The spin of seven strongly repelling electrons on a hexagonal bipyramid

The eight sites have one orbital each, and the 18 bonds are 1–2–…–7, 1–6, 1–7, 1–8, 2–7, 2–8, 3–7, 3–8, 4–7, 4–8, 5–7, 5–8 and 6–8. The Hamiltonian is H = −t Σ hᵢⱼ + U Σ nᵢ↑nᵢ↓, where hᵢⱼ = Σσ (c†ᵢσ cⱼσ + h.c.) hops along a bond. Here t = −1, so energies are in units of |t|.

This finite Hubbard model holds seven electrons, and E(S) is its lowest energy with total spin S. Which spin does the ground state have at large U, and from which U on can that be proved?

Each U that suffices for the proof is rounded up, and any U up to which a trial state wins is rounded down. Ratios come from the printed numbers.

The one-electron levels are −2.60555, −2, −1 (twice), 0, 1 (twice) and 4.60555. The fully polarized state fills the lowest seven, for an energy of −4.6056 at any U. There is one hole, and the product of the matrix elements −t is positive around every loop, so Nagaoka's theorem puts that state among the lowest at U = ∞. Let T be the hopping, P project on states with no doubly occupied site, and Q = 1 − P. At U = ∞ only PTP is left.

S | multiplets in P | in Q | lowest of T | lowest of PTP
1/2 | 112 | 2240 | −12.2111 | −3.8944
3/2 | 112 | 1232 | −11.2111 | −4.0921
5/2 | 48 | 168 | −8.2111 | −4.3439
7/2 | 8 | 0 | −4.6056 | −4.6056

The octet wins at U = ∞, and since that state feels no repulsion, its energy E* ≈ −4.6056 is an upper bound at every U. For another spin, let γ be the height of PTP above E*, and κ the depth of T below E*, so that Q(H − E*)Q ≥ U − κ. With B = QTP, the Schur complement shows that this spin lies above E* once U > κ + ‖B(PTP − E*)⁻¹B†‖, and more crudely once U > κ + ‖B‖²/γ. For S = 5/2 the crude value is about 3.6055 + 21.00/0.2617. Keeping all of QHQ gives the exact U at which the spin passes E*. Each value is rounded up and verified (7.6 s in all), and covers every larger U.

S | κ | γ | ‖B‖² | U that suffices: crude | with the resolvent | with all of QHQ
1/2 | 7.6055 | 0.7112 | 35.02 | 56.9 | 29 | 20.5
3/2 | 6.6055 | 0.5135 | 29.57 | 64.2 | 29 | 21.5
5/2 | 3.6055 | 0.2617 | 21.00 | 83.9 | 27.4 | 22.8

So the ground state is an octet for every U ≥ 22.8. The crude test asks for 3.7 times that, and the resolvent for 1.27 times. A trial state with S = 5/2 beats E* at U = 22.7 and below. Uncertified values of E(S) − E*, for the spins that depend on U, are:

U | S = 1/2 | S = 3/2 | S = 5/2
1 | −6.180 | −5.386 | −2.854
2 | −4.953 | −4.307 | −2.191
5 | −2.380 | −2.024 | −0.954
10 | −0.727 | −0.622 | −0.340
20 | −0.014 | −0.038 | −0.036
50 | 0.420 | 0.296 | 0.143
100 | 0.565 | 0.405 | 0.202

Other electron numbers N < 8 go the same way.

N | E* | other S | κ | γ | ‖B‖² | U with the resolvent | with all of QHQ
2 | −4.6056 (S = 1) | 0 | 0.6055 | 0.6056 | 18.93 | 9.91 | 4.7
3 | −5.7959 (S = 1/2) | 3/2 | −0.1904 | 0.1904 | 0.00 | 0 | 0
4 | −6.8526 (S = 0) | 1 | 1.3585 | 0.3782 | 23.09 | 18.2 | 13.4
4 | the same | 2 | −0.2471 | 0.2471 | 0.00 | 0 | 0
5 | −6.9912 (S = 3/2) | 1/2 | 3.2199 | 0.0776 | 29.94 | 126 | 120
5 | the same | 5/2 | −0.3857 | 0.3857 | 0.00 | 0 | 0
6 | −6.2796 (S = 0) | 1 | 4.9315 | 0.1811 | 29.95 | 61.6 | 54.7
6 | the same | 2 | 2.9315 | 0.4782 | 22.61 | 20.2 | 15.2
6 | the same | 3 | −0.6741 | 0.6741 | 0.00 | 0 | 0